Sturmian bounds for HeH₃⁴⁺ as a piece of the triangular lattice

Nuclei 1–4, of charges 1, 1, 2, 1, are fixed in the xy plane at (0,1), (1,0), (2,1) and (4,1), with x in units of 2 and y in units of 2√3. An electron in ℝ³, at distances r₁, …, r₄ from them, has H = −½Δ − 1/r₁ − 1/r₂ − 2/r₃ − 1/r₄ in atomic units. We enclose its ground energy E.

Bounds are rounded outwards (lower ones down, upper ones up), and the ratios Mv/v up for E's lower bound and down for its upper one. Gaps and percentages of −E come from the printed bounds.

The point group is Cs, and no two sites are equivalent. The table gives the distances Rᵢⱼ, the potential of the other charges Zⱼ, and ⟨H⟩ (rounded up) in each nucleus's own 1s orbital. Distances, overlaps and matrices are shown rounded, but used unrounded.
site | to 1 | to 2 | to 3 | to 4 | Σ Zⱼ/Rᵢⱼ | 1s energy
1 | 0 | 4 | 4 | 8 | 0.875 | −1.37
2 | 4 | 0 | 4 | 6.93 | 0.894 | −1.39
3 | 4 | 4 | 0 | 4 | 0.750 | −2.74
4 | 8 | 6.93 | 4 | 0 | 0.769 | −1.26
Site 3 gives E ≤ −2.74, and merging all 5 units of charge gives E ≥ −12.5.

In the inner product of −½Δ + k²/2, k/rᵢ = Σₙ Pᵢₙ/n, where Pᵢₙ projects on the n² Sturmians of shell n about site i (hydrogen orbitals, all with exponent k). So H ≥ −k²/2 exactly when K = Σ ZᵢPᵢₙ/n is at most k (Birman–Schwinger). Past shell N, replacing 1/n by 1/(N+1) raises K and gives a lower bound on E, while replacing it by 0 gives an upper bound. As Σₙ Pᵢₙ = 1, either leaves a finite matrix.

For N = 1, K ≤ 2.5 + ½Σ ZᵢPᵢ₁, and that sum's nonzero eigenvalues are those of Mᵢⱼ = S(Rᵢⱼ)Zⱼ, with the overlap S(R) = (1+kR)e^(−kR). For a positive v, the top one lies between the least and greatest (Mv)ᵢ/vᵢ (Collatz–Wielandt). At k = 3.55, S(4) = 1.0×10⁻⁵ and the rest are under 0.0005. With v = 1 the greatest ratio is 2.001. So K ≤ 2.5 + 2.001/2 ≤ 3.55, and E ≥ −6.30125.
For the upper bound, K ≥ Σ ZᵢPᵢ₁. At k = 1.97, S(4) = 0.0034 and the rest are under 0.0005. With v = 1 on {3} alone the least ratio is 2.000. So K reaches 2.000 ≥ 1.97, and E ≤ −1.94045.

More shells, with k tuned, give these bounds in interval arithmetic. Only functions invariant under Cs are needed, as the ground state is positive.
N | functions | tail 5/(N+1) | lower | upper | gap/(−E) | time
1 | 4 | 5/2 | −6.13 | −2.00 | 153% | 20 ms
2 | 16 | 5/3 | −4.51 | −2.00 | 93% | 10 ms
3 | 40 | 5/4 | −3.79 | −2.02 | 66% | 10 ms
4 | 80 | 1 | −3.39 | −2.10 | 48% | 20 ms
6 | 224 | 5/7 | −3.01 | −2.42 | 22% | 60 ms
8 | 480 | 5/9 | −2.88 | −2.58 | 11% | 0.2 s
12 | 1456 | 5/13 | −2.80 | −2.68 | 4.4% | 2.2 s
13 | 1820 | 5/14 | −2.787 | −2.699 | 3.3% | 3.1 s
From N = 8 to 13 the gap falls like N^−2.5. At N = 13 the printed upper bound still doesn't beat site 3's single orbital, −2.74. An uncertified Ritz calculation in 217 Gaussians gives −2.751.

A cut only misprices the weight beyond it. Here, uncertified, are the N = 13 trial state's weights ⟨Pᵢₙ⟩ in percent, the Gaussians' ⟨1/rᵢ⟩ = −∂E/∂Zᵢ, and the same derivative of the N = 2 lower bound.
site | n=1 | 2 | 3 | 4 | 5 | 6 | 7 | 8 | n>8 | ⟨1/rᵢ⟩ | at N=2
1 | <0.1 | <0.1 | 0.4 | 3.0 | 10.9 | 19.7 | 16.4 | 9.5 | 40.1 | 0.251 | 1.00
2 | <0.1 | <0.1 | 0.4 | 3.0 | 11.1 | 19.8 | 16.2 | 9.4 | 40.1 | 0.251 | 1.00
3 | 96.2 | 3.7 | 0.1 | <0.1 | <0.1 | <0.1 | <0.1 | <0.1 | <0.1 | 2.00 | 3.00
4 | <0.1 | <0.1 | 0.4 | 2.7 | 10.6 | 19.7 | 16.8 | 9.6 | 40.2 | 0.250 | 1.00
So ⟨−½Δ⟩ ≈ −2.751 + 0.251 + 0.251 + 2×2.00 + 0.250 ≈ 2.0. Cutting only some sites from 8 shells to 2 drops the lower bound from −2.873 to −3.344 for {4} (17% of −E), −3.343 for {1} (17%), −3.343 for {2} (17%) and −2.873 for {3} (the same to these digits).

Changing the charge of {1}, at N = 8:
charge | E
0.25 | [−2.66, −2.43]
0.5 | [−2.73, −2.48]
0.75 | [−2.80, −2.53]
1 | [−2.88, −2.58]
1.25 | [−2.95, −2.63]
1.5 | [−3.02, −2.69]
E is concave in it, with slope −⟨1/r₁⟩. So the chords from 1 to 0.25 and 1.5 prove only ⟨1/r₁⟩ ≤ 0.880.